Three strictly correlated electrons in a harmonic wire

On a continuous line, ρ is the density of oscillator levels of unit length, occupied by 1 in n = 0 and 2 in n = 3. Pairs at distance d repel with w = 1/(d + 1). V is the least mean repulsion of any plan, a joint distribution of the three positions with density ρ.

Bounds on the repulsion are rounded outwards (lower ones down, upper ones up), but the terms of a sum to the nearest. Gaps come from the printed numbers.

Let N(x) be the mean number to the left of x. For falling, convex w, Seidl's plan is optimal (Colombo, De Pascale and Di Marino): draw t uniformly from (0, 1), and put the electrons where N(x) = t, t + 1 and t + 2. It keeps the count in every interval as steady as whole numbers allow. Here the electrons' territories meet at x = −0.66 and 0.66.

To bound its energy, cut t into K equal slices. Since w is convex, a pair's mean repulsion in a slice is at least w at its mean distance (Jensen), and at most the chord of w there, drawn across all distances that the positions' ranges allow (w at the least, if they are unbounded). For K = 5, with the chords from unrounded positions:
t | ranges of the positions | mean positions | repulsion ≥ | ≤
0 to 0.2 | −∞ to −2.36, −0.66 to −0.43, 0.66 to 0.97 | −2.66, −0.55, 0.80 | 0.3215 + 0.2242 + 0.4255 ≥ 0.971 | 1.051
0.2 to 0.4 | −2.36 to −2.05, −0.43 to −0.17, 0.97 to 1.74 | −2.199, −0.308, 1.416 | 0.3459 + 0.2167 + 0.3671 ≥ 0.929 | 0.951
0.4 to 0.6 | −2.05 to −1.74, −0.17 to 0.17, 1.74 to 2.05 | −1.90, 0.00, 1.90 | 0.3448 + 0.2083 + 0.3448 ≥ 0.897 | 0.908
0.6 to 0.8 | −1.74 to −0.97, 0.17 to 0.43, 2.05 to 2.36 | −1.416, 0.308, 2.199 | 0.3671 + 0.2167 + 0.3459 ≥ 0.929 | 0.951
0.8 to 1 | −0.97 to −0.66, 0.43 to 0.66, 2.36 to ∞ | −0.80, 0.55, 2.66 | 0.4255 + 0.2242 + 0.3215 ≥ 0.971 | 1.051

Averaging over the slices, with the last upper bound standing for V in gap/V:
K | V ≥ | V ≤ | gap/V | time
1 | 0.933 | 2.432 | 159% | 0.01 s
2 | 0.936 | 1.169 | 25% | 0.01 s
5 | 0.9394 | 0.9824 | 4.6% | 0.02 s
20 | 0.9413 | 0.9461 | 0.51% | 0.09 s
100 | 0.94153 | 0.94206 | 0.056% | 0.4 s
500 | 0.941556 | 0.941629 | 0.0078% | 2 s

The dual certificate is the Kantorovich potential u, whose slope at x is the leftward force from the other electrons when one is at x. With u(−∞) = 0, uncertified and from unrounded positions:
x | ρ | N(x) | the others | u′ | u
−3 | 0.094 | 0.022 | −0.6, 0.7 | 0.134 | 0.514
−2.5 | 0.41 | 0.137 | −0.5, 0.8 | 0.164 | 0.588
−2 | 0.70 | 0.434 | −0.1, 1.8 | 0.163 | 0.672
−1.5 | 0.26 | 0.698 | 0.3, 2.2 | 0.172 | 0.754
−1 | 0.35 | 0.789 | 0.4, 2.3 | 0.224 | 0.852
−0.5 | 0.90 | 1.140 | −2.5, 0.8 | 0.069 | 0.945
0 | 0.56 | 1.500 | −1.9, 1.9 | 0.000 | 0.953
0.5 | 0.90 | 1.860 | −0.8, 2.5 | −0.069 | 0.945
1 | 0.35 | 2.211 | −2.3, −0.4 | −0.224 | 0.852
1.5 | 0.26 | 2.302 | −2.2, −0.3 | −0.172 | 0.754
2 | 0.70 | 2.566 | −1.8, 0.1 | −0.163 | 0.672
2.5 | 0.41 | 2.863 | −0.8, 0.5 | −0.164 | 0.588
3 | 0.094 | 2.978 | −0.7, 0.6 | −0.134 | 0.514